Matching powers in a factorization for a sextic potential on the half-line

(a) A particle on the half-line x > 0, with ψ(0) = 0, has H = −d²/dx² + V with V = x⁶ − x⁴ − 4x² (ħ²/2m = 1). E₀ is its lowest energy. Choose the factorization so as to cancel as much of V as possible. Does it give E₀ exactly?
(b) As in (a), with V = x⁶ − 2x⁴ − 13x²/4.
(c) As in (a), with V = x⁶ − 3x⁴ − 2x².

Bounds are rounded outwards (lower ones down, upper ones up). Gaps and percentages come from the rounded numbers as printed.

(a) Writing ψ = xf(x) makes f a radial function in 3 dimensions, with ∇²f = f″ + 2f′/x and weight x².

For real W(x), integrating ‖f′ + Wf‖² by parts gives H = A†A + U, with A = d/dx + W and U = V + div W − W², where div W = W′ + 2W/x (it is enough to treat f that vanish near x = 0). As A†A ≥ 0, E₀ ≥ inf U, and a number lies under U if the difference can be written with no negative term. Take W = ax³ + bx, and cancel the coefficients in U of
  x⁶: 1 − a² = 0, take a = 1
  x⁴: −2ab − 1 = −2b − 1 = 0, so b = −1/2

With W = x³ − x/2,
  div W = 5x² − 3/2 and W² = x⁶ − x⁴ + x²/4
  U = 3x²/4 − 3/2
  U + 3/2 = 3x²/4 ≥ 0
so E₀ ≥ −3/2 = −1.5, though not with equality, as U isn't constant.

It pays to cancel less. For W = 23x³/25 − 11x/50,
  div W = 23x²/5 − 33/50 and W² = 529x⁶/625 − 253x⁴/625 + 121x²/2500
  U = 96x⁶/625 − 372x⁴/625 + 1379x²/2500 − 33/50
  U + 3/4 = (x² − 2)²(96x²/625 + 12/625) + 7x²/500 + 33/2500 ≥ 0
so E₀ ≥ −3/4 = −0.75.

Upper bound. The mean energy of any trial state is at least E₀. The state f = e^(−ax²/2) has ⟨xⁿ⁺²⟩/⟨xⁿ⟩ = (n + 3)/(2a), and kinetic energy 3a/2. So ⟨H⟩ = 3a/2 + 105/(8a³) − 15/(4a²) − 6/a, which has a minimum near a = 1.64, and a = 2 gives E₀ ≤ 3 + 105/64 − 15/16 − 3 = 45/64 < 0.71.

A more flexible state does better. Take f = (1 + 5x²/2)φ with φ = e^(−5x²/4), so that f′/φ = 5x/2 − 25x³/4. Averaging over the normalized φ², ⟨xⁿ⁺²⟩/⟨xⁿ⟩ = (n + 3)/5, so ⟨x²⟩ = 3/5, ⟨x⁴⟩ = 3/5, ⟨x⁶⟩ = 21/25, ⟨x⁸⟩ = 189/125 and ⟨x¹⁰⟩ = 2079/625. Then
  norm = ⟨25x⁴/4 + 5x² + 1⟩ = 15/4 + 3 + 1 = 31/4
  kinetic = ⟨625x⁶/16 − 125x⁴/4 + 25x²/4⟩ = 525/16 − 75/4 + 15/4 = 285/16
  potential = ⟨25x¹⁰/4 − 5x⁸/4 − 29x⁶ − 21x⁴ − 4x²⟩ = 2079/100 − 189/100 − 609/25 − 63/5 − 12/5 = −1023/50
and E₀ ≤ (285/16 − 1023/50)/(31/4) = −1059/3100 < −0.34.

So −0.75 ≤ E₀ ≤ −0.34, a gap of 9.5% of the zero-point energy (4.31). Numerically (uncertified) E₀ ≈ −0.574. On the same scale the lower bounds −1.50 and −0.75 miss it by 21% and 4.1%, and the upper bounds 0.71 and −0.34 by 30% and 5.4%.

(b) Take W = ax³ + bx, and cancel the coefficients in U of
  x⁶: 1 − a² = 0, take a = 1
  x⁴: −2ab − 2 = −2b − 2 = 0, so b = −1

With W = x³ − x,
  div W = 5x² − 3 and W² = x⁶ − 2x⁴ + x²
  U = 3x²/4 − 3
  U + 3 = 3x²/4 ≥ 0
so E₀ ≥ −3, though not with equality, as U isn't constant.

It pays to cancel less. For W = 9x³/10 − 7x/10,
  div W = 9x²/2 − 21/10 and W² = 81x⁶/100 − 63x⁴/50 + 49x²/100
  U = 19x⁶/100 − 37x⁴/50 + 19x²/25 − 21/10
  U + 21/10 = 19x⁶/100 − 37x⁴/50 + 19x²/25 = (19/100)x²(x² − 2)² + x⁴/50 ≥ 0
so E₀ ≥ −21/10 = −2.1.

Upper bound. The state f = e^(−ax²/2) has ⟨xⁿ⁺²⟩/⟨xⁿ⟩ = (n + 3)/(2a), and kinetic energy 3a/2. So ⟨H⟩ = 3a/2 + 105/(8a³) − 15/(2a²) − 39/(8a), which has a minimum near a = 1.47, and a = 3/2 gives E₀ ≤ 9/4 + 35/9 − 10/3 − 13/4 = −4/9 < −0.44.

A more flexible state does better. Take f = (1 + 5x²)φ with φ = e^(−5x²/4), so that f′/φ = 15x/2 − 25x³/2. Averaging over the normalized φ², ⟨xⁿ⁺²⟩/⟨xⁿ⟩ = (n + 3)/5, so ⟨x²⟩ = 3/5, ⟨x⁴⟩ = 3/5, ⟨x⁶⟩ = 21/25, ⟨x⁸⟩ = 189/125 and ⟨x¹⁰⟩ = 2079/625. Then
  norm = ⟨25x⁴ + 10x² + 1⟩ = 15 + 6 + 1 = 22
  kinetic = ⟨625x⁶/4 − 375x⁴/2 + 225x²/4⟩ = 525/4 − 225/2 + 135/4 = 105/2
  potential = ⟨25x¹⁰ − 40x⁸ − 401x⁶/4 − 69x⁴/2 − 13x²/4⟩ = 2079/25 − 1512/25 − 8421/100 − 207/10 − 39/20 = −4209/50
and E₀ ≤ (105/2 − 4209/50)/22 = −36/25 = −1.44.

So −2.10 ≤ E₀ ≤ −1.44, a gap of 14% of the zero-point energy (4.67). Numerically (uncertified) E₀ ≈ −1.869. On the same scale the lower bounds −3.00 and −2.10 miss it by 24% and 4.9%, and the upper bounds −0.44 and −1.44 by 31% and 9.2%.

(c) Take W = ax³ + bx, and cancel the coefficients in U of
  x⁶: 1 − a² = 0, take a = 1
  x⁴: −2ab − 3 = −2b − 3 = 0, so b = −3/2

With W = x³ − 3x/2,
  div W = 5x² − 9/2 and W² = x⁶ − 3x⁴ + 9x²/4
  U = 3x²/4 − 9/2
  U + 9/2 = 3x²/4 ≥ 0
so E₀ ≥ −9/2 = −4.5, though not with equality, as U isn't constant.

It pays to cancel less. For W = 7x³/8 − 9x/8,
  div W = 35x²/8 − 27/8 and W² = 49x⁶/64 − 63x⁴/32 + 81x²/64
  U = 15x⁶/64 − 33x⁴/32 + 71x²/64 − 27/8
  U + 7/2 = 15x⁶/64 − 33x⁴/32 + 71x²/64 + 1/8 = (15/64)x²(x² − 7/3)² + (1/16)(x² − 4/3)² + 1/72 ≥ 0
so E₀ ≥ −7/2 = −3.5.

Upper bound. The state f = e^(−ax²/2) has ⟨xⁿ⁺²⟩/⟨xⁿ⟩ = (n + 3)/(2a), and kinetic energy 3a/2. So ⟨H⟩ = 3a/2 + 105/(8a³) − 45/(4a²) − 3/a, which has a minimum near a = 1.32, and a = 3/2 gives E₀ ≤ 9/4 + 35/9 − 5 − 2 = −31/36 < −0.86.

A more flexible state does better. Take f = (1 + 6x²)φ with φ = e^(−x²), so that f′/φ = 10x − 12x³. Averaging over the normalized φ², ⟨xⁿ⁺²⟩/⟨xⁿ⟩ = (n + 3)/4, so ⟨x²⟩ = 3/4, ⟨x⁴⟩ = 15/16, ⟨x⁶⟩ = 105/64, ⟨x⁸⟩ = 945/256 and ⟨x¹⁰⟩ = 10395/1024. Then
  norm = ⟨36x⁴ + 12x² + 1⟩ = 135/4 + 9 + 1 = 175/4
  kinetic = ⟨144x⁶ − 240x⁴ + 100x²⟩ = 945/4 − 225 + 75 = 345/4
  potential = ⟨36x¹⁰ − 96x⁸ − 107x⁶ − 27x⁴ − 2x²⟩ = 93555/256 − 2835/8 − 11235/64 − 405/16 − 3/2 = −48969/256
and E₀ ≤ (345/4 − 48969/256)/(175/4) < −2.40.

So −3.50 ≤ E₀ ≤ −2.40, a gap of 21% of the zero-point energy (5.18). Numerically (uncertified) E₀ ≈ −3.119. On the same scale the lower bounds −4.50 and −3.50 miss it by 27% and 7.4%, and the upper bounds −0.86 and −2.40 by 44% and 14%.